A moment bootstrap for the spinless t–V model on a branched chain with three sites per cell at n = 1/2

Spinless fermions move on an infinite one-dimensional lattice with sites A, B and C in each cell. Each cell's bonds, with the far end's cell offset in brackets, are of three types:
  α: A–B
  β: A–C
  γ: B–B(1)
Coordination numbers are 2 for A, 3 for B, and 1 for C.

  H = Σ_bonds [−t T_ij + V q_i q_j],

with T_ij = c†_i c_j + h.c. and q_i = n_i − ½. Here t = 1 and V = 4. There are n = 1/2 fermions per site, or 3/2 per cell, and e is the ground-state energy per site. Which families of operators raise the lower bound on e most?

Bounds on e are rounded outwards (lower ones down, upper ones up), and a tiny safety margin can shift even round values. Gaps and percentages come from the rounded bounds.

For any operators O_a, the matrix ⟨O_a† O_b⟩ is positive semidefinite. The expectation values (moments) of a ground state averaged over the symmetries of H, particle–hole included, obey this. So the least energy of all symmetric moments that do, and that have the given density, is a lower bound, which a sum of squares certifies. Sites are named by position, so B1 is site B of cell 1. The equations of motion
  [c(A0), H] = −[c(B0) + c(C0)] + 4 [q(B0) + q(C0)] c(A0),
  [c(B1), H] = −[c(B0) + c(A1) + c(B2)] + 4 [q(B0) + q(A1) + q(B2)] c(B1),
  [c(C0), H] = −c(A0) + 4 q(A0) c(C0)
suggest which O to try.

Positive density matrices on single bonds, kept throughout, give e ≥ −2.0001. At that optimum the amplitudes g = ⟨c†_i c_j⟩ around site B have Σg² = 3 × 0.500² ≈ 0.750, above Pauli's limit ⟨n⟩(1 − ⟨n⟩) = 0.500 × 0.500 ≈ 0.250. Operators are taken from windows: those of radius 0 to 14, counted in bonds, around the sites A0 B0 C0 A1 B1 C1 A2 B2 hold 8, 11, 15, 21, …, 81 and 87 sites. Taking as O every c_i and c†_i in the largest window gives −1.6239. With windows of radius 0, 1, 2, 3, 5, 8, 12 and 14 this bound is −1.6406, −1.6341, −1.6283, −1.6263, −1.6249, −1.6243, −1.6240 and −1.6239.

Upper bounds come from trial states. Uncorrelated sites, filled at random, have energy 0. A Hartree–Fock state in a doubled cell (densities that differ by up to 0.89 on equivalent sites) gives e ≤ −1.2267. A matrix-product state of bond dimension 16 gives e ≤ −1.2322. A gap is the distance from a lower bound to −1.2322, relative to the energy 1.2322 gained over the uncorrelated sites.

Each round now tries every remaining family and keeps the best. One-site operators fill the window of radius 7, and the others that of radius 6, which has 38 bonds. Here a pair i, j is a bond; a triple i, j, k is any three connected sites; l is two bonds from i. Adjoints are included. The 6-site ρ is the density matrix of the sites A0 B0 C0 A1 B1 C1. A ground state also has ⟨[H, O]⟩ = 0, which is tried for number-conserving O of low degree whose equation needs no new moments. Trials above a size limit were skipped. Each entry is the rise of the rounded lower bound, in percent of the distance 0.3917 from −1.6239 to the upper bound, and 0 stands for anything under 0.05.
family | new moments at first | round 1 | round 2 | round 3 | round 4 | round 5
{n_i, c†_i c_j} | 225 | 89.5 | 1.2 | 0.7 | 1.4 | kept
c_i c_j | 72 | 0 | 0 | 0 | 0 | 0
q_i c_j | 303 | 91.1 | kept | kept | kept | kept
q_i q_j | 72 | 0 | 0 | 0 | 0 | 0
c†_i c_j c_k | 773 | 0 | not tried | not tried | not tried | not tried
c_i c_j c_k | 69 | 0 | 1.1 | 0.4 | 0.4 | 0.2
c_i c_l | 121 | 0 | 0 | 0 | 0 | 0
q_i c_l | 452 | 0 | 2.4 | kept | kept | kept
6-site ρ | 137 | 62.8 | 1.7 | 0.4 | 0.7 | 0.3
⟨[H, O]⟩ = 0 | 0 | no equations | 0.3 | 1.0 | kept | kept
Once q_i c_j is in, the gain from q_i c_l grows from 0% to 2.4%. Once q_i c_j is in, the gain from c_i c_j c_k grows from 0% to 1.1%. Most of what {n_i, c†_i c_j} offered in round 1 is also supplied by q_i c_j. Most of what 6-site ρ offered in round 1 is also supplied by q_i c_j.

In the ladder each row adds to those above it. The last columns are some uncertified means at one optimum. Sums and limits use their unrounded values.
added | moments | largest matrix | seconds for this solve alone | lower bound | gap | T_ij on α | q_i q_j on α | T_ij on β | T_ij on γ | q_i q_j on γ | Σg² | Pauli's limit
bonds only | 6 | 2 | <0.1 | −2.0001 | 62% | 1.000 | −0.250 | 1.000 | 1.000 | −0.250 | 0.750 | 0.250
c_i | 88 | 87 | <0.1 | −1.6239 | 32% | 0.453 | −0.250 | 0.879 | 0.539 | −0.250 | 0.197 | 0.250
q_i c_j | 391 | 163 | 0.6 | −1.2671 | 2.8% | 0.270 | −0.168 | 0.721 | 0.404 | −0.198 | 0.100 | 0.250
q_i c_l | 1105 | 263 | 4 | −1.2577 | 2.1% | 0.301 | −0.164 | 0.727 | 0.352 | −0.200 | 0.085 | 0.250
⟨[H, O]⟩ = 0 | 1105 | 263 | 4 | −1.2537 | 1.7% | 0.246 | −0.159 | 0.749 | 0.346 | −0.207 | 0.075 | 0.250
{n_i, c†_i c_j} | 1315 | 263 | 5 | −1.2483 | 1.3% | 0.239 | −0.146 | 0.785 | 0.359 | −0.205 | 0.079 | 0.250
6-site ρ | 1407 | 263 | 5 | −1.2470 | 1.2% | 0.241 | −0.146 | 0.785 | 0.358 | −0.204 | 0.078 | 0.250

From the bound −1.2470 after round 5, leaving out c_i costs 0.0087; q_i c_j costs 0.0079; ⟨[H, O]⟩ = 0 costs 0.0054; q_i c_l costs 0.0040; {n_i, c†_i c_j} costs 0.0040; 6-site ρ costs 0.0013.

The gap 0.0148 of the best bound splits among the terms of H by the difference of their uncertified means:
term | coefficient per site | mean in the bound | in the best trial state | part of the gap
T_ij on α bonds | −1/3 | 0.24069 | 0.25513 | −0.00481
q_i q_j on α bonds | 4/3 | −0.14579 | −0.16311 | −0.02309
T_ij on β bonds | −1/3 | 0.78504 | 0.71484 | 0.02340
q_i q_j on β bonds | 4/3 | −0.23990 | −0.23964 | 0.00035
T_ij on γ bonds | −1/3 | 0.35771 | 0.28636 | 0.02378
q_i q_j on γ bonds | 4/3 | −0.20367 | −0.20733 | −0.00488
These approximate parts add up to 0.01475.

Result: −1.2470 ≤ e ≤ −1.2322, a gap of 1.2%.